A particle in a floor plan of 13 rectangles

· · · A · B ·
· · · C · D E
F G H I J K L
M · · · · · ·

The columns are 2, 2, 2, 2, 3, 4 and 1 wide, and the rows, from the top, 2, 4, 3 and 1 high. Bound the lowest eigenvalue λ of the continuum −∇² in the lettered region, with ψ = 0 on its walls. How is the kinetic energy shared between the directions?

Bounds, including the ranges in percent, are rounded outwards (lower ones down, upper ones up). Gaps and those ranges come from the printed bounds.

Enlarging the region lowers λ, so the enclosing 16×10 box gives λ ≥ π²(1/256 + 1/100) ≥ 0.1372. Rounding it into a disc of the same area 90 also lowers it (Faber–Krahn), so λ ≥ 2.4048²π/90 ≥ 0.2018. Along a wall-to-wall chord of length ℓ, the kinetic energy is at least π²/ℓ² per unit probability. Summed over the axis-parallel chords through a point, 1/ℓ² is 1/256 + 1/81 = 337/20736 in I and K; 1/256 + 1/49 = 305/12544 in L; 1/81 + 1/25 = 106/2025 in D; 1/49 + 1/25 = 74/1225 in E; 1/256 + 1/16 = 17/256 in F; 1/81 + 1/16 = 97/1296 in B; and no less in A, C, G, H, J and M. So λ ≥ 337π²/20736 ≥ 0.1604.

The inscribed 5×7 rectangle DEKL gives λ ≤ 74π²/1225 ≤ 0.5963. A better trial state mixes the normalized ground states of three rectangles, each extended by zero: u₁ on DEKL (5×7, level 0.5963), u₂ on BDK (4×9, level 0.7387) and u₃ on FGHIJKL (16×3, level 1.136). Where they overlap, (∫uᵢuⱼ, ∫∇uᵢ·∇uⱼ) is (0.849, 0.439) for u₁u₂; (0.163, 0.0392) for u₁u₃; (0.124, 0.0201) for u₂u₃. These are rounded to the safe side, and ψ = 10u₁ + 3u₂ + u₃ has ∫ψ² ≥ 164.944 and ∫|∇ψ|² ≤ 94.6589, so λ ≤ 0.5739.

Hersch's method gives each shared edge its own number p, and adds p∫ψ² over that edge to the energy on one side and −p∫ψ² on the other, which changes nothing in total. Each rectangle then separates into intervals with these Robin coefficients at their ends (∞ at walls), and λ is at least the lowest rectangle's level. The table gives each interval's two coefficients and its ground state, with rounded constants and coordinates measured within the rectangle, and adds up the exact levels, each rounded down.

rectangle | x ends: ground state | y ends: ground state | level ≥
A | (∞, ∞): sin(πx/2) | (−1.41, ∞): sinh(1.40(2−y)) | 2.467 − 1.959 = 0.508
B | (∞, ∞): sin(πx/4) | (−0.57, ∞): sinh(0.329(2−y)) | 0.616 − 0.108 = 0.508
C | (∞, ∞): sin(πx/2) | (−1.4, 1.41): sinh(1.40(4−y) + 2.8) | 2.467 − 1.960 = 0.507
D | (∞, 0.92): sin(0.634x) | (0.05, 0.57): sin(0.309(4−y) + 0.50) | 0.402 + 0.095 = 0.497
E | (−0.92, ∞): sin(0.486(1−x)) | (0.29, ∞): sin(0.520(4−y)) | 0.236 + 0.270 = 0.506
F | (∞, −0.67): sinh(0.523x) | (1.58, ∞): sin(0.878(3−y)) | −0.274 + 0.771 = 0.497
G | (0.67, −0.77): cosh(0.775x + 1.3) | (∞, ∞): sin(πy/3) | −0.601 + 1.096 = 0.495
H | (0.77, −0.77): exp(0.77x) | (∞, ∞): sin(πy/3) | −0.593 + 1.096 = 0.503
I | (0.77, −0.52): sinh(0.488x + 0.75) | (∞, 1.4): sin(0.863y) | −0.239 + 0.744 = 0.505
J | (0.52, −0.77): cosh(0.773x + 0.82) | (∞, ∞): sin(πy/3) | −0.598 + 1.096 = 0.498
K | (0.77, 0.84): sin(0.505(4−x) + 0.54) | (∞, −0.05): sin(0.490y) | 0.254 + 0.239 = 0.493
L | (−0.84, ∞): sin(0.682(1−x)) | (∞, −0.29): sin(0.205y) | 0.464 + 0.042 = 0.506
M | (∞, ∞): sin(πx/2) | (∞, −1.58): sinh(1.40y) | 2.467 − 1.956 = 0.511

Hence λ ≥ 0.493, set by K. Subdividing tightens this. Each row below uses the optimal p on its grid for the lower bound, and Rayleigh–Ritz with piecewise biquadratic functions for the upper one. Graded parts grow as 1:3:5:… from both ends.

parts per side | numbers p | functions | lower | upper | gap/upper | time
1 | 13 | 27 | 0.497 | 0.529 | 6.0% | 8 ms
2 equal | 78 | 157 | 0.504 | 0.523 | 3.6% | 20 ms
4 equal | 364 | 729 | 0.5117 | 0.5203 | 1.7% | 40 ms
8 equal | 1560 | 3121 | 0.5156 | 0.5196 | 0.77% | 0.2 s
8 graded | 1560 | 3121 | 0.5174 | 0.5193 | 0.37% | 0.1 s
16 graded | 6448 | 12897 | 0.51862 | 0.51915 | 0.10% | 0.8 s

The certificate's 0.493 closes 92% of the gap between Faber–Krahn's 0.2018 and the upper bound 0.51915.

Let T be the ground state's kinetic energy along the x axis. Multiplying that term by t is the same as dividing lengths along the axis by √t, and the new level is at most 0.51915 + (t − 1)T.

t | lower | upper | hence
0.25 | 0.22990 | 0.23021 | T ≤ 0.386
0.64 | 0.38352 | 0.38412 | T ≤ 0.377
0.81 | 0.44799 | 0.44872 | T ≤ 0.375
1.21 | 0.5936 | 0.5947 | T ≥ 0.354
1.44 | 0.6728 | 0.6742 | T ≥ 0.349
4 | 1.1420 | 1.1448 | T ≥ 0.207

With 0.51862 ≤ λ ≤ 0.51915, T is 68% to 73% of λ along x (the best trial state has 70.4%).